Frustrating spins 1/2 and 3/2 on an 8-site fragment of the kagome lattice

Sites 1, 8 have spin s = 1/2; sites 2…7 have spin s = 3/2. H = Σ J Sᵢ·Sⱼ over 10 bonds:
J = 4 on 1–2, 1–4, 5–8, 7–8
J = 3 on 2–3, 3–5, 4–6, 6–7
J = x on 2–4, 5–7
As x rises from 0, bound the first point x* at which the ground state's total spin changes.

Bounds are rounded outwards (lower ones down, upper ones up), and the intercepts and slopes of the states' lines are rounded up. Percentages come from the printed bounds.

Write H = A + xB. For x ≤ 0, Lieb–Mattis applies to the sublattices {1,3,6,8} and {2,4,5,7}, of spins 2×1/2 + 2×3/2 = 4 and 4×3/2 = 6, so S = 2. Let E be the lowest energy with S = 2, and F that of the other 10 sectors. Certified diagonalization (0.2 s) gives, at x = 0:
S | multiplets | energy ≥ | slope ⟨B⟩ ≤
0 | 124 | −44.207 | −2.427
1 | 334 | −47.514 | 0.027
2 | 450 | −50.576 | 3.564
3 | 456 | −45.052 | 3.813
4 | 376 | −38.032 | 3.931
5 | 259 | −29.345 | 4.077
The 5 sectors left out have energy ≥ −19.058.

Split B into solvable pieces:
  S₂·S₄ ≥ −(3/2)×(3/2 + 1) = −3.75; likewise S₅·S₇
So B ≥ −2×3.75 = −7.5. By Weyl, F ≥ −47.514 − 7.5x while E's state at x = 0 gives E ≤ −50.575 + 3.564x, so x* ≥ 3.061/11.064 ≥ 0.276.

E and F are concave, so they lie above their chords and below their states' lines ⟨A⟩ + x⟨B⟩. The spin holds while one of E's lines is under F's chords, and has changed once one of F's lines is under E's chords. A coarse scan first finds the spin changed at x = 1.5, so start there.
x = 1.5: E ≥ −46.353 with line −48.644 + 1.529x, and F ≥ −48.73 (S = 0) with line −43.445 − 3.522x.
  −50.575 + 3.564x minus F's chord is −3.061 at 0 and 3.501 at 1.5, so x* ≥ 1.5×3.061/6.562 ≥ 0.69.
  S = 1's line from x = 0, −47.513 + 0.027x, minus E's chord is 3.063 at 0 and −1.1195 at 1.5, so x* ≤ 1.5×3.063/4.1825 ≤ 1.10.
x = 1: E ≥ −47.409 with line −50.007 + 2.6x, and F ≥ −47.892 (S = 1) with line −47.031 − 0.859x.
  −50.007 + 2.6x minus F's chord is −2.493 at 0 and 0.485 at 1, so x* ≥ 1×2.493/2.978 ≥ 0.837.
  −47.031 − 0.859x minus E's chord is 3.545 at 0 and −0.481 at 1, so x* ≤ 1×3.545/4.026 ≤ 0.881.
x = 0.85: E ≥ −47.816 with line −50.212 + 2.82x, and F ≥ −47.775 (S = 1) with line −47.183 − 0.695x.
  [0, 0.85] is safe: at worst, at 0.85, −47.815 < −47.775.
  −50.212 + 2.82x minus F's chord is −0.04 at 0.85 and 0.5 at 1, so x* ≥ 0.85 + 0.15×0.04/0.54 ≥ 0.8611.
  −47.183 − 0.695x minus E's chord is 0.04225 at 0.85 and −0.469 at 1, so x* ≤ 0.85 + 0.15×0.04225/0.51125 ≤ 0.8624.

So 0.8611 ≤ x* ≤ 0.8624. The width is 0.15% of the lower end, and Weyl's bound reached 32% of that end. To first order in x, S = 1 would cross at (−47.514 + 50.576)/(3.564 − 0.027) ≈ 0.866. Classical spins start to cant near 0.667. Further diagonalization finds a ground state with S = 1 at x = 0.865; S = 0 at x = 1.5 and 3; S = 1 at x = 4.5, 6, 9, 15 and 30.